Rabi model with a Stark term: fourth level of a sector

A doublet (σz = ±1, σ₊ = σ₋† = |↑⟩⟨↓|) couples to an untruncated oscillator a. In units of a's quantum,
H = a†a + 0.5σz − 0.1σz a†a + 0.6(a + a†)(σ₊ + σ₋).
Enclose the fourth-lowest eigenvalue E among the states that H connects to |0,↓⟩ (no quanta).

Bounds are rounded outwards (lower ones down, upper ones up). Gaps come from the printed numbers.

aσ₊ annihilates |0,↓⟩, and a†σ₊ and a†σ₋ alternately generate |0,↓⟩, |1,↑⟩, |2,↓⟩, |3,↑⟩, |4,↓⟩, …. In this chain d(n) = ⟨n|H|n⟩ and β(n) = ⟨n−1|H|n⟩², counting sites from 0.
|2j,↓⟩: d(2j) = 2j − 0.5 + 0.1(2j) = 2.2j − 0.5, β(2j) = 0.36(2j).
|2j+1,↑⟩: d(2j+1) = (2j+1) + 0.5 − 0.1(2j+1) = 1.8j + 1.4, β(2j+1) = 0.36(2j+1).
Thus d = −0.5, 1.4, 1.7, 3.2, 3.9, 5, 6.1, 6.8, … and β = 0, 0.36, 0.72, 1.08, 1.44, 1.8, 2.16, 2.52, ….

For any weight q > 0, a link can lower the energy by at most qψ(n)² + (β/q)ψ(n−1)², by a completed square. So H ≥ diag R, with R(n) = d(n) − q(n) − β(n+1)/q(n+1) and q(0) = 0. For the tail, q(2j) = 0.32(2j) and q(2j+1) = 0.25(2j+1) give
R(2j) = 2.2j − 0.5 − 0.32(2j) − 1.44 = 1.56j − 1.94,
R(2j+1) = 1.8j + 1.4 − 0.25(2j+1) − 1.125 = 1.3j + 0.025.
Beyond site 9, R(n) ≥ R(10) = 5.86 ≥ x = 2.576, so there the pivots of H − x, eliminated inwards by p(n) = d(n) − x − β(n+1)/p(n+1), are at least q(n). From q(10) = 3.2, rounding down:
p(9): 6.024 − 3.6/3.2 → 4.899
p(8): 5.724 − 3.24/4.899 → 5.062
p(7): 4.224 − 2.88/5.062 → 3.655
p(6): 3.524 − 2.52/3.655 → 2.834
p(5): 2.424 − 2.16/2.834 → 1.661
p(4): 1.324 − 1.8/1.661 → 0.24
p(3): 0.624 − 1.44/0.24 → −5.376
p(2): −0.876 + 1.08/5.376 → −0.676
p(1): −1.176 + 0.72/0.676 → −0.111
p(0): −3.076 + 0.36/0.111 → 0.167
With three negative pivots, Sylvester's law of inertia allows at most three levels below x, so E ≥ 2.576.

Cutting the chain after site 9 can only raise each level (Ritz). At x = 2.579, rounding up:
p(9): 6.021 → 6.021
p(8): 5.721 − 3.24/6.021 → 5.183
p(7): 4.221 − 2.88/5.183 → 3.666
p(6): 3.521 − 2.52/3.666 → 2.834
p(5): 2.421 − 2.16/2.834 → 1.659
p(4): 1.321 − 1.8/1.659 → 0.237
p(3): 0.621 − 1.44/0.237 → −5.454
p(2): −0.879 + 1.08/5.454 → −0.68
p(1): −1.179 + 0.72/0.68 → −0.12
p(0): −3.079 + 0.36/0.12 → −0.079
Four are negative, so E < 2.579.

Likewise, with more digits and enough sites to converge, for levels 1 to 5:
level | uncoupled | lower | upper
1 | −0.5 | −0.7044 | −0.7043
2 | 1.4 | 0.5728 | 0.5729
3 | 1.7 | 1.8008 | 1.8009
4 | 3.2 | 2.5777 | 2.5778
5 | 3.9 | 3.6704 | 3.6705
Levels 3 and 4 stay at least 0.776 apart.

Levels 3 to 5 have the mean spacing D ≈ 0.935. Each row is a separate certificate, whose pivots keep more digits than the worked ones.
last site kept | lower (pivots) | upper (chain cut there) | gap/D | time
3 | 1.18 (tail) | 3.81 | 2.8 | 3 ms
4 | 2.46 | 2.99 | 0.57 | 4 ms
6 | 2.526 | 2.604 | 0.083 | 2 ms
8 | 2.5766 | 2.5783 | 0.0018 | 3 ms
10 | 2.577721 | 2.577732 | 1.2e-5 | 4 ms
12 | 2.577728541 | 2.577728577 | 3.9e-8 | 4 ms
(tail): set by the least R further out.

The uncertified eigenvector's largest weights are 29% on |2,↓⟩, 27% on |4,↓⟩ and 19% on |1,↑⟩, with ⟨a†a⟩ ≈ 3.12 and ⟨σz⟩ ≈ −0.235.